What an optimal T2′ certificate looks like

Example 1: Cr(PH₃)₂⁺ (sextet), in 6-31G

Cr(PH₃)₂⁺, bent to 120°. Its nuclei are fixed at these points, in Å:
Cr 0 0.724 0
P2 0 −0.426 −1.992
H3 1.242 −0.77 −2.588
H4 −0.621 0.162 −3.126
H5 −0.621 −1.701 −2.05
P6 0 −0.426 1.992
H7 1.242 −0.77 2.588
H8 −0.621 −1.701 2.05
H9 −0.621 0.162 3.126
We keep 21 electrons in 46 localized ROHF/6-31G orbitals of the sextet, and freeze 38 core electrons. Filled in Hartree–Fock: 1 = sp(P2), 2 = σ(P2–H3), 3 = σ(P2–H4), 4 = σ(P2–H5), 5 = sp(P6), 6 = σ(P6–H7), 7 = σ(P6–H8), 8 = σ(P6–H9). Half filled: 9 = dz²(Cr), 10 = dxz(Cr), 11 = d(Cr), 12 = dyz(Cr), 13 = d′(Cr). Empty: 14 = s(Cr), 15 = σ*(P2–H3), 16 = σ*(P2–H4), 17 = σ*(P2–H5), 18 = σ*(P6–H7), 19 = σ*(P6–H8), 20 = σ*(P6–H9). Outer (empty, and beyond the valence shells): 21–32 = s, px, py, pz, px′, py′, pz′, dxy, dyz, dz², dxz, dx²−y² on Cr; 33–36 = s, px, py, pz on P2; 37 = s on H3; 38 = s on H4; 39 = s on H5; 40–43 = s, px, py, pz on P6; 44 = s on H7; 45 = s on H8; 46 = s on H9.

H is the Hamiltonian in these orbitals, defined by its integrals rounded to doubles, and E₀ is its lowest sextet energy, in this finite basis and not the continuum. Energies are in millihartree, measured from the Hartree–Fock energy, rounded to −1727.81924 hartree. Hartree–Fock means the solution that our iterations reach, which need not be the lowest. Bounds are proved, rounding errors included, and other numbers are only computed. The bounds are rounded outwards, and the windows between them come from the printed numbers. A solve can stop short of its optimum, usually by under 0.1 millihartree, so two solves of the same program can differ slightly.

A lower bound L comes from a semidefinite program that writes H − L as a sum of squares, plus terms that vanish at this electron number and spin. The P, Q and G conditions supply the squares O†O in which O is a sum of terms a_p a_q (P), of terms a†_p a†_q (Q), or of terms a†_p a_q and a constant (G). The T2′ condition supplies (C + u)†(C + u) + (C + v)(C + v)†, whose three-body parts cancel. Here C is a sum of cubic terms a†_p a_q a_r, and u and v are sums of single annihilators. We take the state with S_z = S, and use the terms of T2′ that change S_z by ½. The dual program minimizes the energy over one- and two-electron density matrices that give the vanishing terms a zero mean and no allowed square a negative one. No real state need have these relaxed density matrices. A square's mean is a quadratic form in its coefficients, so each condition says that this form's matrix has no negative eigenvalue. To write it, we normal-order the terms with respect to Hartree–Fock, and count distinct products of spin-orbital operators as orthonormal.

An upper bound comes from a trial state, for which we try two or more choices of orbitals and starting point, suggested by a rough solve with T2′, and keep the most promising. Apart from the bound, we compute the state's second-order perturbation correction, from a random sample of its terms if there are too many to sum. After the rough solve, each solve starts near the trial state's density matrices or from an earlier solution, so a relaxed value that hardly affects the lower bound can stay too close to the trial state's.

A selected-CI trial state of about 500,000 determinants in localized orbitals gives E₀ ≤ −230.0, and second-order perturbation theory would lower its energy by 8.6. P, Q and G give E₀ ≥ −320.7, so the window between the bounds is 90.7 wide. Adding T2′ gives E₀ ≥ −244.9, a window of 14.9.

Where the energy is. The pair energy of two occupied orbitals is the mean of the terms of H that move an electron from each into the empty orbitals.
pair (a selection) | in the trial state | relaxed, with P, Q and G | relaxed, with T2′ too
5,5: sp(P6), sp(P6) | −6.8 | −12.1 | −7.6
5,6: sp(P6), σ(P6–H7) | −3.9 | −6.6 | −4.6
5,7: sp(P6), σ(P6–H8) | −3.8 | −6.5 | −4.5
5,8: sp(P6), σ(P6–H9) | −3.9 | −6.6 | −4.6
6,6: σ(P6–H7), σ(P6–H7) | −17.0 | −20.7 | −17.5
8,8: σ(P6–H9), σ(P6–H9) | −16.8 | −20.5 | −17.3
9,10: dz²(Cr), dxz(Cr) | −5.4 | −7.4 | −5.8
9,12: dz²(Cr), dyz(Cr) | −5.9 | −7.7 | −6.3

Where the slack is. The certificate isn't unique, since a conserved quantity such as N̂ times an annihilator can be moved between C and u and v. We move all of those out of C, which makes its coefficients traceless. A block's weight is the sum of its squared coefficients, its rank counts its orthogonal squares that weigh over 1 millihartree, and its slack is the mean of its squares in the trial state. The slacks add up to the window, apart from rounding. With T2′, the ranks can depend on how many squares our solver starts with, and need not be what the optimum requires. With P, Q and G alone:
block | rank | weight | slack
same-spin P | 991 | 39000 | 5.46
opposite-spin P | 1115 | 47000 | 10.34
same-spin Q | 15 | 350 | 1.16
opposite-spin Q | 26 | 1800 | 5.60
spin-conserving G | 595 | 46000 | 58.37
spin-flip G | 404 | 14000 | 9.66
With T2′:
block | rank | weight | slack
same-spin P | 311 | 9000 | 0.03
opposite-spin P | 315 | 16000 | 0.26
same-spin Q | 3 | 27 | 0.01
opposite-spin Q | 2 | 220 | 0.08
spin-conserving G | 105 | 2400 | 0.99
spin-flip G | 115 | 1300 | 0.01
T2′ | 98 | 55000 | 13.41

Dressed annihilators. The Hartree–Fock state is annihilated by a_s if s is empty and by a†_s if s is filled. So call a_s the leading term of s, in u if s is empty and in v if it is filled. Let Z be the Gram matrix of the T2′ squares' coefficients, and let W be its block on the leading terms. Column s of Z W⁻¹ defines a square τ_s with the coefficient 1 on the leading term of s and 0 on the other leading terms. Here W is nearly singular, so in forming the τ_s we don't count the leading term of 14↑. With no repulsion, W could be f − μ on the empty orbitals and μ − f on the filled ones, for the Fock matrix f and a Fermi level μ. The table compares them, for the valence orbitals and one outer orbital of each type. It then gives, in thousandths, the trial state's mean of the leading term's square alone (n_s or 1 − n_s, for one spin), its mean of τ_s, and the mean of τ_s at the relaxed density matrices of P, Q and G, where a negative value is a violation. We start the solver with each W_ss near |f_ss − μ|. We stop it once the bound has settled, so a W_ss that hardly affects the bound can still be well off its optimal value.
orbital (a selection) | f_ss | W_ss | leading term alone | τ_s | τ_s, relaxed
1↑ sp(P2) | −718 | 328 | 12.3 | 1.52 | −12.2
1↓ sp(P2) | −696 | 224 | 12.6 | 1.98 | −8.3
2↑ σ(P2–H3) | −788 | 414 | 15.3 | 0.75 | −8.5
2↓ σ(P2–H3) | −785 | 316 | 15.5 | 0.90 | −6.8
3↑ σ(P2–H4) | −786 | 412 | 15.1 | 0.74 | −8.1
3↓ σ(P2–H4) | −783 | 315 | 15.6 | 0.93 | −6.8
4↑ σ(P2–H5) | −790 | 414 | 15.2 | 0.76 | −8.7
4↓ σ(P2–H5) | −787 | 317 | 15.4 | 0.91 | −7.0
5↑ sp(P6) | −718 | 327 | 12.3 | 1.52 | −12.2
5↓ sp(P6) | −696 | 224 | 12.6 | 1.98 | −8.3
6↑ σ(P6–H7) | −788 | 414 | 15.3 | 0.75 | −8.5
6↓ σ(P6–H7) | −785 | 317 | 15.5 | 0.90 | −6.8
7↑ σ(P6–H8) | −790 | 414 | 15.2 | 0.76 | −8.7
7↓ σ(P6–H8) | −787 | 317 | 15.4 | 0.91 | −7.0
8↑ σ(P6–H9) | −786 | 412 | 15.1 | 0.74 | −8.1
8↓ σ(P6–H9) | −783 | 315 | 15.6 | 0.93 | −6.7
9↑ dz²(Cr) | −516 | 82 | 14.7 | 3.83 | −14.8
9↓ dz²(Cr) | 237 | 129 | 1.8 | 0.70 | −0.5
10↑ dxz(Cr) | −548 | 76 | 10.1 | 2.94 | −12.2
10↓ dxz(Cr) | 285 | 148 | 1.2 | 0.76 | −0.4
11↑ d(Cr) | −546 | 66 | 8.1 | 2.95 | −6.3
11↓ d(Cr) | 300 | 131 | 0.5 | 0.51 | 0.3
12↑ dyz(Cr) | −519 | 58 | 11.7 | 3.55 | −1.2
12↓ dyz(Cr) | 275 | 189 | 2.6 | 0.72 | −1.0
13↑ d′(Cr) | −550 | 56 | 7.1 | 2.21 | −3.3
13↓ d′(Cr) | 308 | 137 | 0.4 | 0.50 | 0.3
14↑ s(Cr) | −4 | 73 | 14.1 | – | –
14↓ s(Cr) | 69 | 193 | 3.5 | 0.68 | −2.9
15↑ σ*(P2–H3) | 202 | 244 | 15.9 | 1.29 | −8.3
15↓ σ*(P2–H3) | 213 | 315 | 14.3 | 0.65 | −5.4
16↑ σ*(P2–H4) | 204 | 247 | 16.3 | 1.46 | −10.2
16↓ σ*(P2–H4) | 218 | 319 | 14.2 | 0.66 | −5.4
17↑ σ*(P2–H5) | 203 | 243 | 16.0 | 1.40 | −10.1
17↓ σ*(P2–H5) | 215 | 315 | 14.2 | 0.65 | −5.2
18↑ σ*(P6–H7) | 202 | 244 | 15.9 | 1.29 | −8.3
18↓ σ*(P6–H7) | 213 | 315 | 14.3 | 0.65 | −5.4
19↑ σ*(P6–H8) | 203 | 243 | 16.0 | 1.40 | −10.1
19↓ σ*(P6–H8) | 215 | 315 | 14.2 | 0.65 | −5.2
20↑ σ*(P6–H9) | 204 | 248 | 16.3 | 1.47 | −10.2
20↓ σ*(P6–H9) | 218 | 319 | 14.2 | 0.66 | −5.4
21↑ outer s(Cr) | 71 | 171 | 1.5 | 0.68 | −1.8
22↑ outer px(Cr) | 56 | 130 | 1.9 | 1.28 | −2.3
28↑ outer dxy(Cr) | 1368 | 1264 | 4.8 | 0.23 | −1.1
33↑ outer s(P2) | 470 | 517 | 1.1 | 0.24 | −0.6
34↑ outer px(P2) | 299 | 362 | 2.1 | 0.49 | −1.2
37↑ outer s(H3) | 861 | 844 | 0.9 | 0.16 | 0.0

Off the diagonal, for spin up:
orbitals (a selection) | f_st | W_st
1,2 (occupied) | −105 | 90
6,7 (occupied) | −85 | 75
7,8 (occupied) | −85 | 75
5,12 (occupied) | 42 | −26
20,46 (empty) | 316 | 260
24,29 (empty) | −211 | −206
24,27 (empty) | −123 | −95
23,32 (empty) | 121 | 108

Double excitations. If the state has the amplitude t on the excitation i↑ j↓ → a↑ b↓, then to first order τ_a needs the term −t a†_b↓ a_j↓ a_i↑ and τ_i the term t a†_j↓ a_b↓ a_a↑, in order to vanish on it. First-order perturbation theory with the diagonal of f gives t = −(ai|bj)/Δ, where Δ = f_aa + f_bb − f_ii − f_jj. The trial state's counterpart is ⟨a†_a↑ a†_b↓ a_j↓ a_i↑⟩.
i,j → a,b (a selection) | (ai|bj) | Δ | first-order t | trial state | coefficient in τ_a | in τ_i
1,1 → 36,36: sp(P2), sp(P2) → outer pz(P2), outer pz(P2) | 30 | 2029 | −0.015 | −0.016 | 0.020 | −0.014
1,4 → 17,17: sp(P2), σ(P2–H5) → σ*(P2–H5), σ*(P2–H5) | −10 | 1923 | 0.005 | 0.014 | −0.020 | 0.013
2,2 → 37,37: σ(P2–H3), σ(P2–H3) → outer s(H3), outer s(H3) | 68 | 3297 | −0.021 | −0.021 | 0.023 | −0.015
2,3 → 16,15: σ(P2–H3), σ(P2–H4) → σ*(P2–H4), σ*(P2–H3) | 11 | 1988 | −0.006 | −0.012 | 0.009 | −0.012
3,1 → 16,16: σ(P2–H4), sp(P2) → σ*(P2–H4), σ*(P2–H4) | −11 | 1904 | 0.006 | 0.016 | −0.019 | 0.013
4,1 → 17,17: σ(P2–H5), sp(P2) → σ*(P2–H5), σ*(P2–H5) | −10 | 1904 | 0.005 | 0.016 | −0.019 | 0.012
4,3 → 16,17: σ(P2–H5), σ(P2–H4) → σ*(P2–H4), σ*(P2–H5) | 11 | 1992 | −0.006 | −0.011 | 0.008 | −0.011
5,5 → 14,14: sp(P6), sp(P6) → s(Cr), s(Cr) | 22 | 1479 | −0.015 | −0.017 | – | −0.019
5,5 → 18,18: sp(P6), sp(P6) → σ*(P6–H7), σ*(P6–H7) | 31 | 1829 | −0.017 | −0.020 | 0.025 | −0.024
5,5 → 19,19: sp(P6), sp(P6) → σ*(P6–H8), σ*(P6–H8) | 31 | 1832 | −0.017 | −0.020 | 0.023 | −0.024
5,5 → 20,20: sp(P6), sp(P6) → σ*(P6–H9), σ*(P6–H9) | 30 | 1836 | −0.016 | −0.020 | 0.025 | −0.023
5,6 → 18,18: sp(P6), σ(P6–H7) → σ*(P6–H7), σ*(P6–H7) | −11 | 1918 | 0.006 | 0.015 | −0.019 | 0.014
5,8 → 20,20: sp(P6), σ(P6–H9) → σ*(P6–H9), σ*(P6–H9) | −11 | 1923 | 0.006 | 0.016 | −0.017 | 0.015
6,6 → 18,18: σ(P6–H7), σ(P6–H7) → σ*(P6–H7), σ*(P6–H7) | 135 | 1988 | −0.068 | −0.099 | 0.085 | −0.091
7,6 → 18,19: σ(P6–H8), σ(P6–H7) → σ*(P6–H7), σ*(P6–H8) | 11 | 1992 | −0.006 | −0.011 | 0.009 | −0.011
7,7 → 19,19: σ(P6–H8), σ(P6–H8) → σ*(P6–H8), σ*(P6–H8) | 135 | 1995 | −0.068 | −0.099 | 0.083 | −0.091
7,7 → 45,45: σ(P6–H8), σ(P6–H8) → outer s(H8), outer s(H8) | 68 | 3294 | −0.021 | −0.021 | 0.023 | −0.015
8,6 → 18,20: σ(P6–H9), σ(P6–H7) → σ*(P6–H7), σ*(P6–H9) | 11 | 1991 | −0.006 | −0.011 | 0.009 | −0.012
8,8 → 20,20: σ(P6–H9), σ(P6–H9) → σ*(P6–H9), σ*(P6–H9) | 135 | 1991 | −0.068 | −0.098 | 0.084 | −0.091

Other terms. These are the largest coefficients of a†_p↓ a_q↓ a_r↑ in some of the τ_s for spin up. Before each we give the integral (sr|pq), to which its product with a†_s contributes.

τ_13, led by d′(Cr):
p,q,r | (sr|pq) | coefficient
13,13,13: d′(Cr), d′(Cr), d′(Cr) | 755 | −0.55
11,11,13: d(Cr), d(Cr), d′(Cr) | 717 | −0.44
28,28,13: outer dxy(Cr), outer dxy(Cr), d′(Cr) | 642 | −0.34
32,32,13: outer dx²−y²(Cr), outer dx²−y²(Cr), d′(Cr) | 641 | −0.31
10,10,13: dxz(Cr), dxz(Cr), d′(Cr) | 686 | −0.28
9,9,13: dz²(Cr), dz²(Cr), d′(Cr) | 646 | −0.25
9,13,9: dz²(Cr), d′(Cr), dz²(Cr) | 32 | −0.24
12,12,13: dyz(Cr), dyz(Cr), d′(Cr) | 668 | −0.23

τ_18, led by σ*(P6–H7):
p,q,r | (sr|pq) | coefficient
18,18,18: σ*(P6–H7), σ*(P6–H7), σ*(P6–H7) | 513 | 0.28
6,6,18: σ(P6–H7), σ(P6–H7), σ*(P6–H7) | 519 | 0.26
44,44,18: outer s(H7), outer s(H7), σ*(P6–H7) | 463 | 0.22
44,18,18: outer s(H7), σ*(P6–H7), σ*(P6–H7) | 114 | 0.16
41,41,18: outer px(P6), outer px(P6), σ*(P6–H7) | 283 | 0.14
8,8,18: σ(P6–H9), σ(P6–H9), σ*(P6–H7) | 321 | 0.12
7,7,18: σ(P6–H8), σ(P6–H8), σ*(P6–H7) | 321 | 0.12
19,19,18: σ*(P6–H8), σ*(P6–H8), σ*(P6–H7) | 319 | 0.12

How the squares rebuild H. The term a†_s↑ a†_p↓ a_q↓ a_r↑ has the coefficient (sr|pq) in H. The T2′ squares supply it through products of a cubic term with a single operator from u or v, which can carry any of the four indices, and through products of two cubic terms. Up to rounding, the parts in each row add up to the integral.
integral (a selection) | value | single s | single r | single p | single q | two cubic terms | P | Q and G
(1,2|1,15) | 21 | 8 | −1 | 8 | 6 | 1 | 0 | 0
(6,18|6,18) | 135 | 35 | 24 | 26 | 33 | −1 | 5 | 12
(8,20|8,20) | 135 | 35 | 25 | 26 | 33 | −1 | 5 | 12
(9,11|9,11) | 32 | 9 | 8 | 1 | 1 | 9 | 5 | 0
(9,13|9,13) | 32 | 9 | 7 | 1 | 1 | 9 | 5 | 0
(10,31|10,31) | 141 | 3 | 55 | 3 | 64 | 10 | 3 | 2
(10,31|14,30) | 42 | 1 | 16 | 1 | 18 | 6 | 0 | 1
(12,29|12,29) | 141 | 3 | 55 | 2 | 57 | 18 | 2 | 3
(12,29|14,30) | 41 | 1 | 13 | 1 | 18 | 6 | 2 | 1
(15,37|15,37) | 91 | 0 | 42 | 2 | 41 | 1 | 5 | 0
(20,46|20,46) | 91 | 0 | 40 | 2 | 40 | 0 | 8 | 0

Example 2: the radical FH₂NP (SMILES F[N]P), in 6-31G

The definitions and methods carry over from above, with every symbol now referring to this example.

The radical FH₂NP (SMILES F[N]P). Its nuclei are fixed at these points, in Å:
F 0.014 −0.244 −1.556
N −0.075 0.602 −0.472
P 0.118 −0.124 0.969
H4 −0.459 0.912 1.693
H5 −0.908 −1.082 1.082
We keep 19 electrons in 28 localized ROHF/6-31G orbitals of the doublet, and freeze 14 core electrons. Filled in Hartree–Fock: 1 = s(F), 2 = p(F), 3 = p′(F), 4 = σ(F–N), 5 = sp(N), 6 = σ(N–P), 7 = sp(P), 8 = σ(P–H4), 9 = σ(P–H5). Half filled: 10 = p(N). Empty: 11 = σ*(F–N), 12 = σ*(N–P), 13 = σ*(P–H4), 14 = σ*(P–H5). Outer (empty, and beyond the valence shells): 15–18 = s, px, py, pz on F; 19–22 = s, px, py, pz on N; 23–26 = s, px, py, pz on P; 27 = s on H4; 28 = s on H5.

H is the Hamiltonian in these orbitals, defined by its integrals rounded to doubles, and E₀ is its lowest doublet energy, in this finite basis and not the continuum. Energies are in millihartree, measured from the Hartree–Fock energy, rounded to −495.50858 hartree.

A selected-CI trial state of about 500,000 determinants in localized orbitals gives E₀ ≤ −299.1, and second-order perturbation theory would lower its energy by 7.4. P, Q and G give E₀ ≥ −396.7, so the window between the bounds is 97.6 wide. Adding T2′ gives E₀ ≥ −310.1, a window of 11.0.

Where the energy is.
pair (a selection) | in the trial state | relaxed, with P, Q and G | relaxed, with T2′ too
3,4: p′(F), σ(F–N) | −16.1 | −18.9 | −16.9
4,4: σ(F–N), σ(F–N) | −26.2 | −30.2 | −26.5
5,5: sp(N), sp(N) | −11.8 | −17.7 | −12.4
6,6: σ(N–P), σ(N–P) | −12.4 | −18.2 | −12.9
8,8: σ(P–H4), σ(P–H4) | −16.2 | −20.7 | −16.7
9,9: σ(P–H5), σ(P–H5) | −15.1 | −19.2 | −15.4

Where the slack is. With P, Q and G alone:
block | rank | weight | slack
same-spin P | 231 | 16000 | 5.68
opposite-spin P | 287 | 18000 | 10.11
same-spin Q | 20 | 870 | 2.10
opposite-spin Q | 46 | 3700 | 9.36
spin-conserving G | 309 | 39000 | 58.85
spin-flip G | 230 | 9900 | 11.32
With T2′:
block | rank | weight | slack
same-spin P | 72 | 1400 | 0.01
opposite-spin P | 97 | 4600 | 0.11
same-spin Q | 0 | under 1 | 0.00
opposite-spin Q | 7 | 570 | 0.10
spin-conserving G | 31 | 2900 | 1.64
spin-flip G | 23 | 220 | 0.01
T2′ | 56 | 42000 | 8.96

Dressed annihilators.
orbital (a selection) | f_ss | W_ss | leading term alone | τ_s | τ_s, relaxed
1↑ s(F) | −1370 | 920 | 6.4 | 0.31 | −3.7
1↓ s(F) | −1359 | 861 | 6.4 | 0.35 | −4.5
2↑ p(F) | −717 | 279 | 7.3 | 0.34 | −1.6
2↓ p(F) | −675 | 228 | 17.9 | 0.90 | −6.6
3↑ p′(F) | −680 | 276 | 8.1 | 0.49 | −1.0
3↓ p′(F) | −677 | 195 | 8.1 | 0.68 | 4.8
4↑ σ(F–N) | −1034 | 660 | 24.5 | 0.67 | −9.0
4↓ σ(F–N) | −1017 | 570 | 24.0 | 0.81 | −10.1
5↑ sp(N) | −705 | 345 | 13.3 | 0.87 | −7.0
5↓ sp(N) | −624 | 191 | 15.0 | 1.80 | 3.4
6↑ σ(N–P) | −986 | 631 | 14.0 | 0.57 | −9.2
6↓ σ(N–P) | −933 | 502 | 16.3 | 0.88 | −8.1
7↑ sp(P) | −543 | 259 | 11.1 | 0.83 | −9.4
7↓ sp(P) | −502 | 175 | 28.7 | 2.07 | −19.6
8↑ σ(P–H4) | −680 | 403 | 14.0 | 0.60 | −10.1
8↓ σ(P–H4) | −676 | 333 | 15.0 | 0.77 | −10.6
9↑ σ(P–H5) | −682 | 397 | 13.3 | 0.49 | −8.0
9↓ σ(P–H5) | −668 | 326 | 18.1 | 0.82 | −11.9
10↑ p(N) | −495 | 134 | 17.0 | 1.24 | 1.3
10↓ p(N) | 119 | 29 | 37.8 | 3.40 | −10.5
11↑ σ*(F–N) | 340 | 129 | 29.4 | 1.47 | −9.5
11↓ σ*(F–N) | 371 | 251 | 26.0 | 0.88 | −10.5
12↑ σ*(N–P) | 309 | 187 | 18.4 | 1.16 | −11.2
12↓ σ*(N–P) | 333 | 293 | 16.8 | 0.78 | −8.8
13↑ σ*(P–H4) | 373 | 256 | 13.8 | 0.71 | −6.1
13↓ σ*(P–H4) | 377 | 344 | 13.5 | 0.54 | −6.5
14↑ σ*(P–H5) | 358 | 250 | 19.0 | 1.00 | −11.5
14↓ σ*(P–H5) | 376 | 341 | 14.1 | 0.59 | −6.8
15↑ outer s(F) | 2074 | 1819 | 3.6 | 0.13 | −1.4
16↑ outer px(F) | 1519 | 1279 | 7.2 | 0.19 | −1.6
19↑ outer s(N) | 1349 | 1159 | 3.2 | 0.18 | −1.2
20↑ outer px(N) | 914 | 763 | 6.9 | 0.24 | −2.0
23↑ outer s(P) | 472 | 397 | 2.5 | 0.25 | −0.8
24↑ outer px(P) | 421 | 356 | 3.1 | 0.23 | −0.4
27↑ outer s(H4) | 956 | 809 | 1.1 | 0.10 | 0.1

Off the diagonal, for spin up:
orbitals (a selection) | f_st | W_st
1,4 (occupied) | −382 | 324
5,6 (occupied) | −238 | 204
4,6 (occupied) | −167 | 136
4,5 (occupied) | −156 | 128
13,27 (empty) | 326 | 267
14,28 (empty) | 315 | 257
15,18 (empty) | 224 | 216
15,17 (empty) | 166 | 165

Double excitations.
i,j → a,b (a selection) | (ai|bj) | Δ | first-order t | trial state | coefficient in τ_a | in τ_i
2,2 → 16,16: p(F), p(F) → outer px(F), outer px(F) | 167 | 4446 | −0.038 | −0.040 | 0.043 | −0.038
2,3 → 16,17: p(F), p′(F) → outer px(F), outer py(F) | 106 | 4544 | −0.023 | −0.023 | 0.025 | −0.023
2,4 → 16,11: p(F), σ(F–N) → outer px(F), σ*(F–N) | −102 | 3624 | 0.028 | 0.025 | −0.026 | 0.028
3,3 → 17,17: p′(F), p′(F) → outer py(F), outer py(F) | 118 | 4617 | −0.026 | −0.028 | 0.029 | −0.026
4,2 → 11,10: σ(F–N), p(F) → σ*(F–N), p(N) | −75 | 2168 | 0.035 | 0.046 | −0.032 | 0.047
4,2 → 11,16: σ(F–N), p(F) → σ*(F–N), outer px(F) | −102 | 3584 | 0.028 | 0.026 | −0.028 | 0.028
4,4 → 11,11: σ(F–N), σ(F–N) → σ*(F–N), σ*(F–N) | 215 | 2762 | −0.078 | −0.100 | 0.101 | −0.108
5,5 → 11,11: sp(N), sp(N) → σ*(F–N), σ*(F–N) | 56 | 2040 | −0.027 | −0.040 | 0.050 | −0.057
5,5 → 21,21: sp(N), sp(N) → outer py(N), outer py(N) | 75 | 3242 | −0.023 | −0.029 | 0.030 | −0.018
6,6 → 12,12: σ(N–P), σ(N–P) → σ*(N–P), σ*(N–P) | 124 | 2561 | −0.048 | −0.060 | 0.060 | −0.060
6,7 → 12,10: σ(N–P), sp(P) → σ*(N–P), p(N) | 47 | 1916 | −0.025 | −0.045 | 0.032 | −0.035
7,7 → 12,12: sp(P), sp(P) → σ*(N–P), σ*(N–P) | 42 | 1687 | −0.025 | −0.036 | 0.039 | −0.046
7,7 → 13,13: sp(P), sp(P) → σ*(P–H4), σ*(P–H4) | 33 | 1795 | −0.018 | −0.024 | 0.031 | −0.031
7,7 → 24,24: sp(P), sp(P) → outer px(P), outer px(P) | 39 | 1891 | −0.021 | −0.025 | 0.026 | −0.019
8,8 → 13,13: σ(P–H4), σ(P–H4) → σ*(P–H4), σ*(P–H4) | 133 | 2106 | −0.063 | −0.091 | 0.088 | −0.082
9,9 → 14,10: σ(P–H5), σ(P–H5) → σ*(P–H5), p(N) | −24 | 1827 | 0.013 | 0.025 | −0.014 | 0.028
9,9 → 14,14: σ(P–H5), σ(P–H5) → σ*(P–H5), σ*(P–H5) | 128 | 2084 | −0.061 | −0.086 | 0.082 | −0.082
10,4 → 20,11: p(N), σ(F–N) → outer px(N), σ*(F–N) | 67 | 2797 | −0.024 | −0.024 | 0.026 | −0.020
10,6 → 12,10: p(N), σ(N–P) → σ*(N–P), p(N) | 27 | 1856 | −0.015 | −0.025 | 0.029 | −0.031
10,6 → 20,12: p(N), σ(N–P) → outer px(N), σ*(N–P) | −77 | 2675 | 0.029 | 0.028 | −0.030 | 0.026
10,7 → 14,10: p(N), sp(P) → σ*(P–H5), p(N) | 14 | 1474 | −0.009 | −0.033 | 0.026 | −0.024
10,7 → 20,10: p(N), sp(P) → outer px(N), p(N) | −36 | 2030 | 0.018 | 0.023 | −0.019 | 0.013
10,9 → 14,14: p(N), σ(P–H5) → σ*(P–H5), σ*(P–H5) | 24 | 1897 | −0.013 | −0.025 | 0.027 | −0.025

Other terms.

τ_10, led by p(N):
p,q,r | (sr|pq) | coefficient
5,10,5: sp(N), p(N), sp(N) | 81 | −0.22
28,28,9: outer s(H5), outer s(H5), σ(P–H5) | 46 | −0.18
28,28,14: outer s(H5), outer s(H5), σ*(P–H5) | −47 | 0.16
19,10,19: outer s(N), p(N), outer s(N) | 33 | −0.16
20,10,20: outer px(N), p(N), outer px(N) | 114 | −0.14
20,20,10: outer px(N), outer px(N), p(N) | 519 | −0.14
5,5,10: sp(N), sp(N), p(N) | 599 | −0.13
28,14,14: outer s(H5), σ*(P–H5), σ*(P–H5) | −17 | 0.12

τ_14, led by σ*(P–H5):
p,q,r | (sr|pq) | coefficient
14,14,14: σ*(P–H5), σ*(P–H5), σ*(P–H5) | 499 | 0.19
9,9,14: σ(P–H5), σ(P–H5), σ*(P–H5) | 513 | 0.17
9,14,9: σ(P–H5), σ*(P–H5), σ(P–H5) | 128 | 0.14
28,14,14: outer s(H5), σ*(P–H5), σ*(P–H5) | 106 | 0.13
28,14,28: outer s(H5), σ*(P–H5), outer s(H5) | 86 | 0.12
28,28,14: outer s(H5), outer s(H5), σ*(P–H5) | 451 | 0.11
7,14,7: sp(P), σ*(P–H5), sp(P) | 31 | 0.10
28,28,10: outer s(H5), outer s(H5), p(N) | −47 | −0.10

How the squares rebuild H.
integral (a selection) | value | single s | single r | single p | single q | two cubic terms | P | Q and G
(1,2|1,2) | 152 | 31 | 7 | 39 | 18 | 2 | 0 | 54
(1,2|15,16) | 108 | 32 | 8 | 17 | 35 | 15 | 0 | 1
(1,3|1,3) | 161 | 41 | 17 | 39 | 13 | 4 | 0 | 47
(1,3|15,17) | 88 | 29 | 14 | 7 | 27 | 12 | 0 | 0
(2,16|2,16) | 167 | 10 | 55 | 7 | 59 | −3 | 0 | 38
(4,11|4,11) | 215 | 62 | 14 | 54 | 25 | 25 | 0 | 34
(5,10|5,10) | 81 | 36 | 3 | 23 | 5 | 7 | 0 | 8
(10,20|10,20) | 114 | 5 | 38 | 0 | 45 | 3 | 4 | 18
(15,16|15,16) | 98 | 9 | 28 | 12 | 29 | 13 | 6 | 0
(15,17|15,17) | 92 | 5 | 27 | 4 | 28 | 14 | 13 | 1

Example 3: CrCH₂ (quintet), in 6-31G

The definitions and methods carry over from above, with every symbol now referring to this example.

CrCH₂. Its nuclei are fixed at these points, in Å:
Cr 0 0 −0.497
C 0 0 1.343
H3 0 0.914 1.937
H4 0 −0.914 1.937
We keep 12 electrons in 30 localized ROHF/6-31G orbitals of the quintet, and freeze 20 core electrons. Filled in Hartree–Fock: 1 = σ(Cr–C), 2 = πx(Cr–C), 3 = σ(C–H3), 4 = σ(C–H4). Half filled: 5 = d(Cr), 6 = dyz(Cr), 7 = dxy(Cr), 8 = d′(Cr). Empty: 9 = σ*(Cr–C), 10 = πx*(Cr–C), 11 = σ*(C–H3), 12 = σ*(C–H4). Outer (empty, and beyond the valence shells): 13–24 = s, px, py, pz, px′, py′, pz′, dxy, dyz, dz², dxz, dx²−y² on Cr; 25–28 = s, px, py, pz on C; 29 = s on H3; 30 = s on H4.

H is the Hamiltonian in these orbitals, defined by its integrals rounded to doubles, and E₀ is its lowest quintet energy, in this finite basis and not the continuum. Energies are in millihartree, measured from the Hartree–Fock energy, rounded to −1082.06283 hartree.

A selected-CI trial state of about 1 million determinants in natural orbitals gives E₀ ≤ −251.9, and second-order perturbation theory would lower its energy by 1.6. P, Q and G give E₀ ≥ −313.9, so the window between the bounds is 62.0 wide. Adding T2′ gives E₀ ≥ −257.7, a window of 5.8.

Where the energy is.
pair (a selection) | in the trial state | relaxed, with P, Q and G | relaxed, with T2′ too
1,1: σ(Cr–C), σ(Cr–C) | −12.0 | −17.8 | −12.6
1,2: σ(Cr–C), πx(Cr–C) | −14.9 | −19.1 | −15.5
1,3: σ(Cr–C), σ(C–H3) | −7.2 | −9.1 | −7.6
2,2: πx(Cr–C), πx(Cr–C) | −14.8 | −15.4 | −14.7
2,3: πx(Cr–C), σ(C–H3) | −7.4 | −10.4 | −7.8
2,5: πx(Cr–C), d(Cr) | −9.6 | −10.3 | −9.6
4,4: σ(C–H4), σ(C–H4) | −17.4 | −23.3 | −17.9

Where the slack is. With P, Q and G alone:
block | rank | weight | slack
same-spin P | 522 | 38000 | 5.54
opposite-spin P | 561 | 46000 | 9.62
same-spin Q | 8 | 140 | 1.24
opposite-spin Q | 8 | 550 | 2.57
spin-conserving G | 235 | 28000 | 36.73
spin-flip G | 185 | 7400 | 6.19
With T2′:
block | rank | weight | slack
same-spin P | 239 | 9300 | 0.05
opposite-spin P | 246 | 14000 | 0.19
same-spin Q | 1 | 17 | 0.01
opposite-spin Q | 3 | 170 | 0.07
spin-conserving G | 28 | 1700 | 0.38
spin-flip G | 38 | 510 | 0.03
T2′ | 71 | 36000 | 4.99

Dressed annihilators. Here W is nearly singular, so in forming the τ_s we don't count the leading terms of 8↑, 9↑, 10↑ and 9↓.
orbital (a selection) | f_ss | W_ss | leading term alone | τ_s | τ_s, relaxed
1↑ σ(Cr–C) | −477 | 174 | 40.7 | 1.63 | −17.9
1↓ σ(Cr–C) | −435 | 147 | 67.3 | 2.91 | −28.8
2↑ πx(Cr–C) | −233 | 34 | 392.4 | 8.13 | −88.0
2↓ πx(Cr–C) | −214 | 18 | 155.7 | 8.99 | 9.7
3↑ σ(C–H3) | −582 | 314 | 17.2 | 0.62 | −12.2
3↓ σ(C–H3) | −577 | 294 | 18.7 | 0.75 | −10.0
4↑ σ(C–H4) | −582 | 314 | 17.2 | 0.62 | −12.2
4↓ σ(C–H4) | −577 | 294 | 18.7 | 0.75 | −10.0
5↑ d(Cr) | −469 | 69 | 299.6 | 4.66 | −29.8
5↓ d(Cr) | 292 | 63 | 20.2 | 2.24 | −18.8
6↑ dyz(Cr) | −502 | 35 | 30.8 | 3.95 | −39.9
6↓ dyz(Cr) | 369 | 72 | 19.9 | 0.90 | −0.1
7↑ dxy(Cr) | −505 | 21 | 26.2 | 3.19 | −19.3
7↓ dxy(Cr) | 380 | 47 | 19.6 | 0.73 | 0.8
8↑ d′(Cr) | −482 | 20 | 64.6 | – | –
8↓ d′(Cr) | 365 | 47 | 21.1 | 0.97 | −5.8
9↑ σ*(Cr–C) | 133 | 79 | 330.3 | – | –
9↓ σ*(Cr–C) | 198 | 127 | 42.0 | – | –
10↑ πx*(Cr–C) | 215 | 30 | 406.9 | – | –
10↓ πx*(Cr–C) | 307 | 106 | 56.3 | 1.52 | −12.4
11↑ σ*(C–H3) | 730 | 519 | 13.1 | 0.29 | −6.0
11↓ σ*(C–H3) | 735 | 512 | 12.0 | 0.26 | −5.4
12↑ σ*(C–H4) | 730 | 519 | 13.1 | 0.29 | −6.0
12↓ σ*(C–H4) | 735 | 512 | 12.0 | 0.26 | −5.4
13↑ outer s(Cr) | 221 | 197 | 7.3 | 0.26 | −0.5
14↑ outer px(Cr) | 181 | 129 | 26.0 | 1.56 | −27.0
20↑ outer dxy(Cr) | 1422 | 1251 | 5.2 | 0.08 | −1.2
25↑ outer s(C) | 1196 | 998 | 9.2 | 0.10 | −1.1
26↑ outer px(C) | 924 | 673 | 11.4 | 0.15 | −3.3
29↑ outer s(H3) | 971 | 794 | 2.1 | 0.10 | 0.0

Off the diagonal, for spin up:
orbitals (a selection) | f_st | W_st
1,4 (occupied) | −127 | 96
3,4 (occupied) | −102 | 89
1,5 (occupied) | −90 | 43
5,8 (occupied) | 36 | 17
12,30 (empty) | 403 | 332
16,22 (empty) | 361 | 326
21,27 (empty) | −204 | −189
9,28 (empty) | −166 | −117

Double excitations.
i,j → a,b (a selection) | (ai|bj) | Δ | first-order t | trial state | coefficient in τ_a | in τ_i
1,1 → 9,9: σ(Cr–C), σ(Cr–C) → σ*(Cr–C), σ*(Cr–C) | 96 | 1243 | −0.077 | −0.067 | – | −0.124
1,2 → 9,10: σ(Cr–C), πx(Cr–C) → σ*(Cr–C), πx*(Cr–C) | 52 | 1131 | −0.046 | −0.035 | – | −0.058
2,1 → 10,9: πx(Cr–C), σ(Cr–C) → πx*(Cr–C), σ*(Cr–C) | 52 | 1081 | −0.048 | −0.089 | – | −0.100
2,2 → 10,10: πx(Cr–C), πx(Cr–C) → πx*(Cr–C), πx*(Cr–C) | 79 | 969 | −0.082 | −0.130 | – | −0.108
2,2 → 10,14: πx(Cr–C), πx(Cr–C) → πx*(Cr–C), outer px(Cr) | 36 | 883 | −0.041 | −0.082 | – | −0.110
3,3 → 11,11: σ(C–H3), σ(C–H3) → σ*(C–H3), σ*(C–H3) | 154 | 2624 | −0.059 | −0.079 | 0.070 | −0.067
5,1 → 9,5: d(Cr), σ(Cr–C) → σ*(Cr–C), d(Cr) | 24 | 1329 | −0.018 | −0.067 | – | −0.029
5,1 → 9,9: d(Cr), σ(Cr–C) → σ*(Cr–C), σ*(Cr–C) | 7 | 1235 | −0.006 | 0.050 | – | 0.009
5,2 → 9,14: d(Cr), πx(Cr–C) → σ*(Cr–C), outer px(Cr) | −3 | 1037 | 0.003 | 0.056 | – | 0.055
5,2 → 10,5: d(Cr), πx(Cr–C) → πx*(Cr–C), d(Cr) | 4 | 1190 | −0.003 | −0.038 | – | 0.081
6,2 → 10,6: dyz(Cr), πx(Cr–C) → πx*(Cr–C), dyz(Cr) | 9 | 1300 | −0.007 | −0.092 | – | 0.021
7,1 → 9,7: dxy(Cr), σ(Cr–C) → σ*(Cr–C), dxy(Cr) | 5 | 1453 | −0.003 | −0.032 | – | 0.000
8,1 → 9,8: d′(Cr), σ(Cr–C) → σ*(Cr–C), d′(Cr) | 9 | 1415 | −0.006 | −0.040 | – | –
8,2 → 10,8: d′(Cr), πx(Cr–C) → πx*(Cr–C), d′(Cr) | 9 | 1276 | −0.007 | −0.085 | – | –

Other terms.

τ_1, led by σ(Cr–C):
p,q,r | (sr|pq) | coefficient
13,13,9: outer s(Cr), outer s(Cr), σ*(Cr–C) | 5 | −0.17
26,26,9: outer px(C), outer px(C), σ*(Cr–C) | −122 | 0.16
1,2,2: σ(Cr–C), πx(Cr–C), πx(Cr–C) | 51 | −0.15
18,18,9: outer py′(Cr), outer py′(Cr), σ*(Cr–C) | 6 | −0.15
12,12,9: σ*(C–H4), σ*(C–H4), σ*(Cr–C) | −120 | 0.14
11,11,9: σ*(C–H3), σ*(C–H3), σ*(Cr–C) | −120 | 0.14
1,1,9: σ(Cr–C), σ(Cr–C), σ*(Cr–C) | −125 | 0.14
13,9,9: outer s(Cr), σ*(Cr–C), σ*(Cr–C) | 4 | −0.14

τ_4, led by σ(C–H4):
p,q,r | (sr|pq) | coefficient
30,30,4: outer s(H4), outer s(H4), σ(C–H4) | 490 | −0.27
12,12,4: σ*(C–H4), σ*(C–H4), σ(C–H4) | 627 | −0.20
4,4,4: σ(C–H4), σ(C–H4), σ(C–H4) | 660 | −0.18
30,30,12: outer s(H4), outer s(H4), σ*(C–H4) | −113 | 0.16
30,12,30: outer s(H4), σ*(C–H4), outer s(H4) | −74 | 0.15
30,4,30: outer s(H4), σ(C–H4), outer s(H4) | 77 | −0.14
30,12,12: outer s(H4), σ*(C–H4), σ*(C–H4) | −35 | 0.13
12,4,12: σ*(C–H4), σ(C–H4), σ*(C–H4) | 154 | −0.11

τ_6, led by dyz(Cr):
p,q,r | (sr|pq) | coefficient
21,6,21: outer dyz(Cr), dyz(Cr), outer dyz(Cr) | 140 | −0.66
6,6,6: dyz(Cr), dyz(Cr), dyz(Cr) | 790 | −0.64
8,8,6: d′(Cr), d′(Cr), dyz(Cr) | 730 | −0.56
7,7,6: dxy(Cr), dxy(Cr), dyz(Cr) | 735 | −0.48
24,8,21: outer dx²−y²(Cr), d′(Cr), outer dyz(Cr) | 108 | −0.43
20,7,21: outer dxy(Cr), dxy(Cr), outer dyz(Cr) | 114 | −0.41
8,6,5: d′(Cr), dyz(Cr), d(Cr) | −10 | 0.33
21,21,6: outer dyz(Cr), outer dyz(Cr), dyz(Cr) | 649 | −0.30

τ_7, led by dxy(Cr):
p,q,r | (sr|pq) | coefficient
7,7,7: dxy(Cr), dxy(Cr), dxy(Cr) | 804 | −0.70
20,7,20: outer dxy(Cr), dxy(Cr), outer dxy(Cr) | 142 | −0.69
8,8,7: d′(Cr), d′(Cr), dxy(Cr) | 748 | −0.56
24,8,20: outer dx²−y²(Cr), d′(Cr), outer dxy(Cr) | 116 | −0.42
24,24,7: outer dx²−y²(Cr), outer dx²−y²(Cr), dxy(Cr) | 630 | −0.38
24,7,8: outer dx²−y²(Cr), dxy(Cr), d′(Cr) | −5 | 0.33
24,7,24: outer dx²−y²(Cr), dxy(Cr), outer dx²−y²(Cr) | 9 | −0.33
24,8,7: outer dx²−y²(Cr), d′(Cr), dxy(Cr) | −178 | 0.32

How the squares rebuild H.
integral (a selection) | value | single s | single r | single p | single q | two cubic terms | P | Q and G
(1,2|1,2) | 51 | 21 | 1 | 16 | 1 | 5 | 1 | 6
(1,9|1,9) | 96 | 18 | 10 | 14 | 15 | 24 | 4 | 11
(2,10|6,21) | −48 | −4 | −1 | −2 | −17 | −19 | −1 | −5
(4,12|4,12) | 154 | 21 | 39 | 18 | 40 | 1 | 16 | 19
(6,21|6,21) | 140 | 1 | 74 | 2 | 61 | 6 | −12 | 8
(6,21|10,23) | 110 | 1 | 52 | 0 | 37 | 14 | −2 | 9
(7,20|7,20) | 142 | 1 | 85 | 1 | 74 | 7 | −34 | 8
(7,20|10,23) | 111 | 1 | 50 | 0 | 38 | 15 | −1 | 9
(10,23|10,23) | 133 | 0 | 61 | 0 | 48 | 15 | 1 | 8
(12,30|12,30) | 81 | −5 | −7 | −3 | −5 | −8 | 109 | 0